Five particles with a Gaussian well: the lowest level of each permutation symmetry

Five particles of equal mass move in the three-dimensional continuum at zero total momentum, with H = Σpᵢ²/2m + Σv(rᵢⱼ) over 10 pairs and v(r) = −8 exp(−r²). Units are ħ = m = 1. Functions of their positions are sorted by Young diagrams, from the symmetric [5] to the antisymmetric [1,1,1,1,1]. Bound the bottom E of the spectrum for each diagram. Which orderings follow?

Bounds and ranges are rounded outwards (lower ends down, upper ends up). Gaps come from the printed numbers.

Pairs. At zero total momentum H is the sum over pairs of ap² + v with a = 2/5 (Hall–Post), so an even pair is above that operator's lowest even level, and an odd pair above its lowest odd one (0 if there is none). These are at least −3.425 and −1.027. On average, even pairs outnumber odd ones by the diagram's content, Σ(column − row).
Stars. H is also half the sum, over each choice of a central particle, of the others moving independently around it in ap² + v with a = 1/4 (Lévy-Leblond). They must fill its levels as if each column of the diagram were one kind of fermion. Let Fₙ be the sum of the lowest n states; labels such as 1p count the levels within a partial wave. A column of length n then contributes [(5 − n)Fₙ + nFₙ₋₁]/2. The lowest states are at or above −4.246 (1s) and −2.120 (1p ×3).
diagram | content | even, odd pairs | pairs: E ≥
[5] | 10 | 10, 0 | −34.25
[4,1] | 5 | 7.5, 2.5 | −28.26
[3,2] | 2 | 6, 4 | −24.66
[3,1,1] | 0 | 5, 5 | −22.26
[2,2,1] | −2 | 4, 6 | −19.87
[2,1,1,1] | −5 | 2.5, 7.5 | −16.27
[1,1,1,1,1] | −10 | 0, 10 | −10.27
Stars beat pairs for none of these; for [1,1,1,1,1] they give 2.5 F₄ ≥ −26.52.

Upper bounds come from one determinant for each column, a product that has exactly that symmetry because the columns fill nested sets of oscillator orbitals, the lowest being exp(−r²/2s), filled in the order x, y, z, xx, xy, xz, yy, …. With Q quanta, their internal kinetic energy is (Q + 6)/2s, and their potential energy is a sum of Talmi integrals Iₖ, the means of v in the densities r²ᵏ exp(−r²/2s). As v is concave in r², any tangent α + λr² lies above it, and that solvable problem bounds E from the same side (envelope theory). The gap to the best lower bound is relative to the size of the lower bound.
diagram | Q | ⟨V⟩ | s | E ≤ | envelope: E ≤ | gap
[5] | 0 | 10I₀ | 0.157 | −34.00 | −31.14 | 0.73%
[4,1] | 1 | (15/2)I₀ + (5/2)I₁ | 0.169 | −27.71 | −24.02 | 1.9%
[3,2] | 2 | (23/4)I₀ + (7/2)I₁ + (3/4)I₂ | 0.182 | −21.80 | −17.23 | 12%
[3,1,1] | 2 | 5I₀ + 5I₁ | 0.18 | −21.54 | −17.23 | 3.2%
[2,2,1] | 3 | (7/2)I₀ + (11/2)I₁ + I₂ | 0.194 | −15.85 | −10.81 | 20%
[2,1,1,1] | 3 | (5/2)I₀ + (15/2)I₁ | 0.191 | −15.47 | −10.81 | 4.9%
[1,1,1,1,1] | 5 | (81/8)I₁ − (11/4)I₂ + (21/8)I₃ | 0.232 | −5.51 | – | 46%

What follows. The bounds order 19 of the 21 pairs of diagrams, through chains of these steps: [5] is below [4,1]; [4,1] is below [3,2] and [3,1,1]; [3,2] and [3,1,1] are below [2,2,1] and [2,1,1,1]; [2,2,1] and [2,1,1,1] are below [1,1,1,1,1]. The step from [5] to [4,1] costs between 5.74 and 6.54.